Raising a 2-RDM bound without knowing the answer: 5 electrons in 7 orbitals of Co(CO)Cl⁻ with its C–O bond stretched to 2.00 Å

Co(CO)Cl⁻, linear at the metal, with its C–O bond stretched from 1.15 to 2.00 Å. It lies along z. Bond lengths in Å: Co–C 1.79. We keep 5 electrons in 7 localized ROHF/def2-SVP orbitals of the doublet, and freeze the other 54. Filled in the mean field: 1 = σ(C–O), 2 = πx(Co–C). Half filled: 3 = dx²−y²(Co). Empty: 4 = πx*(Co–C), 5 = σ*(C–O), 6 = outer πx(Co–C), 7 = outer σ(Co–C). Outer orbitals lie beyond the valence shells.

H = Σ h_pq E_pq + ½ Σ (pq|rs)(E_pq E_rs − δ_qr E_ps), where E_pq = a_p†a_q + b_p†b_q, and a and b annihilate up and down electrons. Our bounds are for this finite model, defined by these rounded integrals, with h_pq = h_qp, (pq|rs) = (qp|rs) = (rs|pq) and all others zero. Repulsion integrals under 8 were replaced by their mean field. All energies are in millihartree.
h11 = −1589, h22 = −2058, h33 = −2231, h44 = −1700, h55 = −1043, h66 = −690, h77 = −738, h15 = −241, h17 = −53, h24 = −272, h26 = 351, h37 = −20, h46 = 193, h57 = −64
(11|11) = 490, (11|22) = 298, (11|33) = 246, (11|44) = 400, (11|55) = 477, (11|66) = 292, (11|77) = 253, (22|22) = 607, (22|33) = 684, (22|44) = 461, (22|55) = 226, (22|66) = 516, (22|77) = 285, (33|33) = 967, (33|44) = 443, (33|55) = 182, (33|66) = 567, (33|77) = 289, (44|44) = 511, (44|55) = 324, (44|66) = 419, (44|77) = 280, (55|55) = 636, (55|66) = 224, (55|77) = 209, (66|66) = 468, (66|77) = 273, (77|77) = 215
(12|12) = 9, (14|14) = 16, (15|15) = 158, (16|16) = 11, (17|17) = 27, (23|23) = 25, (24|24) = 174, (26|26) = 100, (27|27) = 9, (34|34) = 11, (36|36) = 12, (45|45) = 13, (46|46) = 82, (47|47) = 8, (57|57) = 11, (67|67) = 14
(11|15) = 35, (11|17) = −50, (11|24) = −76, (11|26) = −24, (11|46) = 56, (11|57) = −36, (22|15) = 75, (22|17) = 28, (22|24) = 161, (22|26) = −128, (22|37) = 10, (22|46) = −91, (22|57) = 11, (33|15) = 57, (33|17) = 46, (33|24) = 262, (33|26) = −180, (33|37) = 19, (33|46) = −152, (33|57) = 20, (44|15) = 107, (44|17) = −16, (44|24) = −14, (44|26) = −84, (44|46) = 22, (44|57) = −15, (55|15) = −112, (55|17) = −41, (55|24) = −69, (55|26) = −18, (55|46) = 48, (55|57) = −37, (66|15) = 75, (66|17) = 20, (66|24) = 107, (66|26) = −86, (66|46) = −56, (77|15) = 50, (77|26) = −16
(12|14) = −8, (12|67) = 8, (14|45) = 13, (15|17) = −17, (15|24) = −25, (15|26) = −12, (15|46) = 26, (15|57) = −9, (16|67) = 8, (17|24) = 32, (17|46) = −25, (17|57) = 16, (23|34) = 16, (23|36) = −11, (23|67) = −8, (24|26) = −75, (24|37) = 8, (24|46) = −105, (24|57) = 18, (26|37) = −11, (26|46) = 48, (34|36) = −8, (46|57) = −15

We want a good lower bound on the energy E of the lowest doublet, and will compare with a trial state only at the end. The variational 2-RDM (two-electron reduced density matrix) lower bound, or bootstrap, is a semidefinite program. Its unknowns are the one- and two-body moments (expectation values), and it minimizes ⟨H⟩ under conditions that the true state meets. The moments that it finds, the minimizer, need not be those of any state. They can be taken real, and averaged over spin rotations and the changes of orbitals' signs that leave H unchanged. For an open shell, averaging over rotations makes the program smaller but the bound weaker. We start with the sum rules ⟨N⟩ = 5, ⟨E_pq N⟩ = 5⟨E_pq⟩ and ⟨S²⟩ = ¾, and with ⟨O†O⟩ ≥ 0 for every O that removes two electrons (the P condition), adds two (Q) or moves one (G). At each step we try further conditions, going on to larger ones, up to a limit, if none gains much. We shortlist them by their results, and from that list keep the cheapest that gains at least half as much as the best.

For orbital 1, say, α1 = a1†a1, β1 = b1†b1, α1′ = 1 − α1, n1 = E11, m1 = 2 − n1, q1 = n1 − 1, S1 is its spin, and s1 and d1 project on single and double occupation. Numbers are computed in floating point unless they are called proved. Proved bounds are rounded outwards. Unproved energies and gains can be off by 1 in their last digit, as we round them so that they add up. Working uses the printed numbers, an expectation value given without working uses the unrounded moments, and a 0 may be a small number rounded.

Step 1. P, Q and G give −5567.169. We show a few of the moments, rounded, in units of 10⁻⁴.
moment | meaning | minimizer
m2 | holes in πx(Co–C) | 4193
n4 | electrons in πx*(Co–C) | 4001
m1 | holes in σ(C–O) | 1077
m2n4 | holes in πx(Co–C) times electrons in πx*(Co–C) | 7470
m1n5 | holes in σ(C–O) times electrons in σ*(C–O) | 1752
m1n4 | holes in σ(C–O) times electrons in πx*(Co–C) | 1173
S3·S4 | spin correlation of dx²−y²(Co) and πx*(Co–C) | −494
S1·S3 | spin correlation of σ(C–O) and dx²−y²(Co) | −270
S2·S3 | spin correlation of πx(Co–C) and dx²−y²(Co) | 239
E42² | a pair from πx(Co–C) to πx*(Co–C) | −7066
E51² | a pair from σ(C–O) to σ*(C–O) | −3863
E42E62 | electrons from πx(Co–C) to πx*(Co–C) and from πx(Co–C) to outer πx(Co–C) | 1282

Erdahl's T2 condition is ⟨O†O + OO†⟩ ≥ 0 for any sum O of products of a creator followed by two annihilators. The three-body terms cancel. The negative eigenvalues of the whole T2 matrix, over spin orbitals, add up to −14532 in those units, with most weight on products of the orbitals 2†15 (9%), 4†24 (9%), 4†34 (8%) and 2†24 (7%).

To find the numbered tests, we scan thousands of simple inequalities at the minimizer, and pick a few that it breaks, favouring short ones with a large estimated gain.

(1) X = α3 + β3 − α2′ takes integer values, so X(X − 1) ≥ 0.
⟨½X(X − 1)⟩ = ⟨α2′ − α2′α3 − α2′β3 + α3β3⟩ = 2097 − 1155 − 1315 + 119 = −254, which is impossible.

(2) X = q3 + n7, the electrons in dx²−y²(Co) and outer σ(Co–C) less 1, takes integer values, so X² ≥ X.
⟨X⟩ = ⟨q3 + n7⟩ = 115 + 49 = 164
⟨X²⟩ = ⟨1 + n7 − s3 + 2 d7 + 2 q3n7⟩ = 10000 + 49 − 9877 + 2(7) + 2(−27) = 132
⟨½X(X − 1)⟩ = ½(132) − ½(164) = −16, which is impossible.

(3) An orbital that is empty or doubly occupied acts as a spin ½ (Anderson's pseudospin), which adding a pair flips. W = ¼[(n3 − 1)(n4 − 1) − (E34² + E43²)] is a product of the pseudospins of dx²−y²(Co) and πx*(Co–C). It is ¼ or −¾ if neither is singly occupied, and otherwise 0. So W ≤ ¼(1 − s3).
⟨¼(1 − s3) − W⟩ = ⟨¼ + ¼ q3 − ¼ s3 − ¼ q3n4 + ½ E43²⟩ = 2500 + ¼(115) − ¼(9877) − ¼(734) + ½(−105) = −176.5, which is impossible.

T2′ extends T2 by letting each of its two squares add its own single annihilators, on any of the same orbitals, to O. Braces limit O to some orbitals. Three sets in braces give the orbitals for each of O's three factors. Doublet or quartet limits O to that spin. We can ask that a few orbitals have a positive reduced density matrix, with only the electron numbers and spins that the other orbitals can complete. Its higher moments are new unknowns, shared with any other condition on those orbitals.
A condition's cost is its number of Lagrange multipliers: one for an equation or inequality, and r(r + 1)/2 for each spin block with r rows, which makes 3724 for P, Q and G. Its least eigenvalue is that of its matrix at the current minimizer, in the moments' units, with a row for each distinct product of operators. Its gain is the rise in the bound when we add it and solve again. A density matrix has a row for each allowed state. Higher moments are chosen to make the least eigenvalue as large as possible, even where kept conditions share them.
To search for good orbitals for a type of condition, we estimate the gains of many choices, solve with up to three of the most promising, and list the best. Other candidates may just take the orbitals of a numbered test. In all we solve with 18 conditions, and list 10.
condition | cost | least eigenvalue | gain
(1) alone | 1 | – | 0.991
density matrix of {3,7} | 15 | −2.4 | 0.022
density matrix of {2,3} | 15 | −64 | 1.017
density matrix of {3,4} | 15 | −88 | 0.944
(2) for every choice of orbitals | 21 | – | 0.022
(3) for every choice of orbitals | 42 | – | 0.340
quartet T2 on {2,3,4} | 45 | −260 | 1.091
T2′ on {3,4} | 81 | −263 | 0.939
density matrix of {2,3,4} | 104 | −39 | 4.741
T2 on {2,4,6}†{3}{2,3,4} | 141 | −463 | 2.653
We keep the density matrix of {2,3,4}, and the bound rises to −5562.428.

Step 2. From here on we mostly pick moments that have changed a lot, or that a test below depends on.
moment | meaning | last minimizer | minimizer
q3 | excess electrons in dx²−y²(Co) | 115 | 146
m1q3 | holes in σ(C–O) times excess electrons in dx²−y²(Co) | −2 | −373
S3·S4 | spin correlation of dx²−y²(Co) and πx*(Co–C) | −494 | −947
S3·S5 | spin correlation of dx²−y²(Co) and σ*(C–O) | 180 | 11
E42 | an electron from πx(Co–C) to πx*(Co–C) | −1200 | −1282

T1 is like T2, but for products of three annihilators. The negative eigenvalues of T1 add up to −2059, led by 145 (23%), 335 (15%), 125 (13%) and 124 (11%). Those of T2 add up to −7628, led by 2†15 (6%), 1†14 (6%), 1†12 (6%) and 1†33 (5%).

(4) X = α3 + β3 + α7 − 1 takes integer values, so X(X − 1) ≥ 0.
⟨½X(X − 1)⟩ = ⟨1 − α3 − β3 − α7 + α3β3 + α3α7 + β3α7⟩ = 10000 − 5073 − 5073 − 34 + 146 + 4 + 5 = −25, which is impossible.

(5) W = ¼[(n1 − 1)(n3 − 1) − (E13² + E31²)] is a product of the pseudospins of σ(C–O) and dx²−y²(Co). It is ¼ or −¾ if neither is singly occupied, and otherwise 0. So W ≤ ¼(1 − s3).
⟨¼(1 − s3) − W⟩ = ⟨¼ − ¼ q3 − ¼ s3 + ¼ m1q3 + ½ E31²⟩ = 2500 − ¼(146) − ¼(9854) + ¼(−373) + ½(−2) ≈ −94, which is impossible.

We solve with 22 conditions, and list 12.
condition | cost | least eigenvalue | gain
(5) alone | 1 | – | 0.086
density matrix of {3,7} | 15 | −6.1 | 0.198
T2 on {2,4}†{5}{1,5} | 24 | −194 | 0.443
quartet T2 on {2,6}†{2,5,6}{4,5,6} | 78 | −5.1 | 0.028
T2′ on {1,3} | 81 | −186 | 0.086
density matrix of {1,4,5} | 104 | −9.3 | 0.944
T2 on {1,2,4,5}†{1}{2,4,5} | 378 | −228 | 0.431
T1 on {1,2,5}{1,2,5}{2,4,5,7} | 379 | −226 | 0.975
T1 on {1,2,4,5,7} | 875 | −227 | 1.341
T1 on {1,7}{3,4,5}{1,2,3,4,5} | 900 | −220 | 1.104
T2 on {1,2,4,5}†{1,5}{2,4,5} | 1200 | −235 | 0.960
T1 on {1,2,4,5,6,7} | 2695 | −227 | 1.643
The last addition has raised the gain of the density matrix of {3,7} from 0.022 to 0.198. We keep the density matrix of {1,4,5}, and the bound rises to −5561.484.

Step 3.
moment | meaning | last minimizer | minimizer
m1q3 | holes in σ(C–O) times excess electrons in dx²−y²(Co) | −373 | 123
n4n5 | electrons in πx*(Co–C) times electrons in σ*(C–O) | 851 | 465
S3·S5 | spin correlation of dx²−y²(Co) and σ*(C–O) | 11 | 137
E42 | an electron from πx(Co–C) to πx*(Co–C) | −1282 | −1316
E42m1 | an electron from πx(Co–C) to πx*(Co–C), times holes in σ(C–O) | 90 | −137

The negative eigenvalues of T1 add up to −1318, led by 145 (29%), 125 (20%), 135 (17%) and 234 (9%). Those of T2 add up to −5117, led by 1†14 (9%), 1†12 (8%), 2†15 (7%) and 1†13 (7%).

(6) This tests the amplitude for moving an electron from πx(Co–C) to πx*(Co–C) with the T1 operators u = a1b2a5, v = a1b4a5, w = b1a2a5 and x = b1a4a5, writing (u,v) for ⟨u†v + vu†⟩.
(u,u) = ⟨α1β2α5 + α1′β2′α5′⟩ = ⟨α5 + α1′β2′ − α1′α5 − β2′α5⟩ = 472 + 201 − 468 − 177 = 28
(v,v) = ⟨α1β4α5 + α1′β4′α5′⟩ = ⟨α1′ − α1′β4 − α1′α5 + β4α5⟩ = 539 − 187 − 468 + 122 = 6
(w,w) = ⟨β1α2α5 + β1′α2′α5′⟩ = ⟨α5 + β1′α2′ − β1′α5 − α2′α5⟩ = 472 + 201 − 409 − 150 = 114
(x,x) = ⟨β1α4α5 + β1′α4′α5′⟩ = ⟨β1′ − β1′α4 − β1′α5 + α4α5⟩ = 539 − 187 − 409 + 110 = 53
(u,v) = ⟨−b4†b2α1′ + b4†b2α5⟩ = −(−101) + (−44) = 57
(u,w) = ⟨−a1†b2†b1a2⟩ = 16
(u,x) = ⟨−a4†b1†b2a1⟩ = −133
(v,w) = ⟨−a1†b4†b1a2⟩ = −133
(v,x) = ⟨−a1†b4†b1a4⟩ = 5
(w,x) = ⟨−a4†a2β1′ + a4†a2α5⟩ = −(−101) + (−10) = 91
For O = u − v − w + x, (O,O) = 28 + 6 + 114 + 53 − 2(57) − 2(16) + 2(−133) + 2(−133) − 2(5) − 2(91) = −669, which is impossible.

Three-positivity is ⟨O†O⟩ ≥ 0 for every O with terms of degree one and three, with the three-body moments as new unknowns.
We solve with 11 conditions, and list 5.
condition | cost | least eigenvalue | gain
T1 on {1}{5}{2,4} | 13 | −170 | 0.431
density matrix of {1,2,4,5} | 847 | −6.1 | 1.664
three-positivity on {2,4,6} | 1094 | −4.8 | 0.527
quartet T2 on {1,2,3,4,6} | 1275 | −95 | 0.608
T2′ on {1,2,4,5} | 2928 | −250 | 0.455
We keep the density matrix of {1,2,4,5}, and the bound rises to −5559.820.

Step 4.
moment | meaning | last minimizer | minimizer
d7 | outer σ(Co–C) doubly occupied | 10 | 12
n7 | electrons in outer σ(Co–C) | 69 | 64
S1·S3 | spin correlation of σ(C–O) and dx²−y²(Co) | −200 | −16
S3·S5 | spin correlation of dx²−y²(Co) and σ*(C–O) | 137 | −76
E64 | an electron from πx*(Co–C) to outer πx(Co–C) | −593 | −599

The negative eigenvalues of T1 add up to −503, led by 234 (28%), 145 (11%), 233 (10%) and 135 (8%). Those of T2 add up to −2841, led by 5†35 (8%), 3†15 (6%), 3†24 (5%) and 2†23 (5%).

(7) The spin of σ(C–O) can couple to outer σ(Co–C) only while that holds one electron, and S1·S7 is −¾ in a singlet and ¼ in a triplet. So S1·S7 ≥ −¾ s7.
⟨¾ s7 + S1·S7⟩ = ¾(40) + (−38) = −8, which is impossible.

We solve with 15 conditions, and list 9.
condition | cost | least eigenvalue | gain
(7) alone | 1 | – | 0.056
density matrix of {1,7} | 15 | −1.5 | 0.065
density matrix of {2,3,4,6} | 847 | −1.9 | 0.741
quartet T2 on {1,3,7}†{1,4,5,6,7}{2,4,5,6,7} | 1035 | −22 | 0.208
three-positivity on {2,4,6} | 1094 | −3.5 | 0.167
density matrices of {1,3,5,7} and {2,3,4,6} | 1694 | −1.9 | 1.033
quartet T2 on {1,2,3,4,6}†{1,3,4,5,6,7}{2,3,4,5,6,7} | 5565 | −36 | 0.453
three-positivity on {2,3,4,6} | 5732 | −60 | 0.712
all of T1 | 6958 | −100 | 0.461
We keep the density matrix of {2,3,4,6}, and the bound rises to −5559.079.

Step 5.
moment | meaning | last minimizer | minimizer
n7 | electrons in outer σ(Co–C) | 64 | 63
S3·S4 | spin correlation of dx²−y²(Co) and πx*(Co–C) | −888 | −996
S3·S5 | spin correlation of dx²−y²(Co) and σ*(C–O) | −76 | 63
S5·S7 | spin correlation of σ*(C–O) and outer σ(Co–C) | −2 | −5
E64 | an electron from πx*(Co–C) to outer πx(Co–C) | −599 | −605

The negative eigenvalues of T1 add up to −1014, led by 125 (19%), 145 (14%), 334 (11%) and 234 (10%). Those of T2 add up to −4542, led by 3†15 (8%), 4†15 (5%), 1†14 (5%) and 5†35 (4%).

(8) W = 2 S1·S7 + S5·S7 vanishes unless outer σ(Co–C) has an unpaired electron. If only orbital 1 has one too, W ≥ −3/2, and if only 5 has, W ≥ −¾. If both have, W is ¾ in the quartet and −¾ ± ½√3 in the doublets. So, rounding down, W ≥ −(13/8) s7.
⟨(13/8) s7 + 2 S1·S7 + S5·S7⟩ = (13/8)(42) + 2(−36) + (−5) = −8.75, which is impossible.

We solve with 12 conditions, and list 10.
condition | cost | least eigenvalue | gain
(8) alone | 1 | – | 0.019
density matrix of {1,5,7} | 104 | −0.34 | 0.121
quartet T2 on {4,5,7}†{1,3,4,5,7}{2,3,4,5,7} | 1035 | −35 | 0.117
density matrices of {1,3,5,7} and {2,3,4,6} | 1694 | −1.9 | 0.292
quartet T2 on {1,2,4,5,6,7} | 4095 | −5.7 | 0.200
all of T1 | 6958 | −91 | 0.274
quartet T2 on {1,2,4,5,6,7}†{1,3,4,5,6,7}{2,3,4,5,6,7} | 8001 | −46 | 0.384
T2 on {1,2,4,5,6,7}†{1,5,6}{1,2,4,5,7} | 14874 | −10 | 0.320
T2 on {1,2,4,5,6,7}†{1,2,4,5,7}{1,2,5,6,7} | 25005 | −13 | 0.636
T2′ on {1,2,4,5,6,7} | 30201 | −23 | 1.359
We keep T2′ on {1,2,4,5,6,7}, and the bound rises to −5557.720.

Step 6.
moment | meaning | last minimizer | minimizer
s3 | dx²−y²(Co) singly occupied | 9991 | 9997
S1·S3 | spin correlation of σ(C–O) and dx²−y²(Co) | −52 | −106
S3·S5 | spin correlation of dx²−y²(Co) and σ*(C–O) | 63 | 109
E42² | a pair from πx(Co–C) to πx*(Co–C) | −6217 | −6264
E31m2 | an electron from σ(C–O) to dx²−y²(Co), times holes in πx(Co–C) | 674 | 953

The negative eigenvalues of T2 add up to −5442, led by 1†14 (8%), 1†12 (8%), 3†15 (8%) and 4†15 (7%).

(9) This tests the amplitude for moving an electron from σ(C–O) to dx²−y²(Co) with the T2′ operators u = b1†a3b3 and v = α2′a3.
(u,u) = ⟨β1′α3β3 + β1α3′β3′⟩ = ⟨1 − β1′ − α3 − β3 + β1′α3 + β1′β3 + α3β3⟩ = 10000 − 481 − 5001 − 5001 + 205 + 276 + 2 = 0
(v,v) = ⟨α2′α3 + α2′α3′⟩ = ⟨α2′⟩ = 2162
(u,v) = ⟨−b3†b1α2′⟩ = −246
For O = 13u + v, (O,O) = 169(0) + 2162 + 26(−246) = −4234, which is impossible.

We solve with 7 conditions, and list 6.
condition | cost | least eigenvalue | gain
(9) alone | 1 | – | 0.010
(9) with any coefficients | 3 | −27 | 0.016
density matrix of {2,3,4,7} | 847 | −0.50 | 0.171
quartet T2 | 10878 | −93 | 0.123
T2 on {1,2,3,4,5,7}†{1,2,3,5}{1,2,3,4,5} | 12270 | −164 | 0.048
T2 on {1,2,4,5,6,7}†{1,2,4,5,7}{1,2,5,6,7} | 25005 | 0.06 | 0.000
The last addition has cut the gain of T2 on {1,2,4,5,6,7}†{1,2,4,5,7}{1,2,5,6,7} from 0.636 to 0.000. We keep the density matrix of {2,3,4,7}, and the bound rises to −5557.549.

We stop here, as the conditions' gains have become small next to their total so far.

How much is still missing? The bound has risen by 9.620, while the sum of T2's negative eigenvalues, in units of 10⁻³, has gone from −1453 to −498. But that sum can't see what T2 itself misses, so a small one doesn't mean a small gap. To know, we need an upper bound.
A configuration lists the number of electrons in each orbital. The upper bound comes from a trial state, here the lowest doublet eigenvector, at −5556.952. Its main configurations, with their weights rounded down, are 2210000 68.4%, 2012000 12.8%, 2111000 11.4%, 0210200 2.7%, 2011010 1.2%, 1210100 0.65%. So the gap was 10.217 and is now 0.597, with 94% of it closed.

These six additions cost 32950. Leaving out each addition in turn would lose 0.000, 0.000, 0.006, 0.658, 1.367 and 0.171. So the density matrix of {2,3,4}, for one, could now be dropped. For comparison, P, Q and G would leave 3.743 with all of T1 at a cost of 6958, or 0.363 with all of T2′ at a cost of 74781.

For the member of the multiplet with Sz = S, which S₊ annihilates, instead of the average over rotations, P, Q and G alone would cost 10675 and leave an energy gap of 4.256.

For the conditions that we kept, the Lagrange multipliers write H as a constant plus terms with nonnegative expectation values (a sum-of-squares certificate, too long to print). Rounding them and the trial state, checking in exact arithmetic and rounding the result outwards proves −5557.549 ≤ E ≤ −5556.952.
Evaluating the certificate in the trial state shows where the remaining gap is, rounded so as to add up: 0.097 in P, 0.142 in G, 0.008 in the density matrix of {1,2,4,5}, 0.057 in the density matrix of {2,3,4,6}, 0.256 in T2′ on {1,2,4,5,6,7} and 0.037 in the density matrix of {2,3,4,7}. The other conditions have under 0.001 each.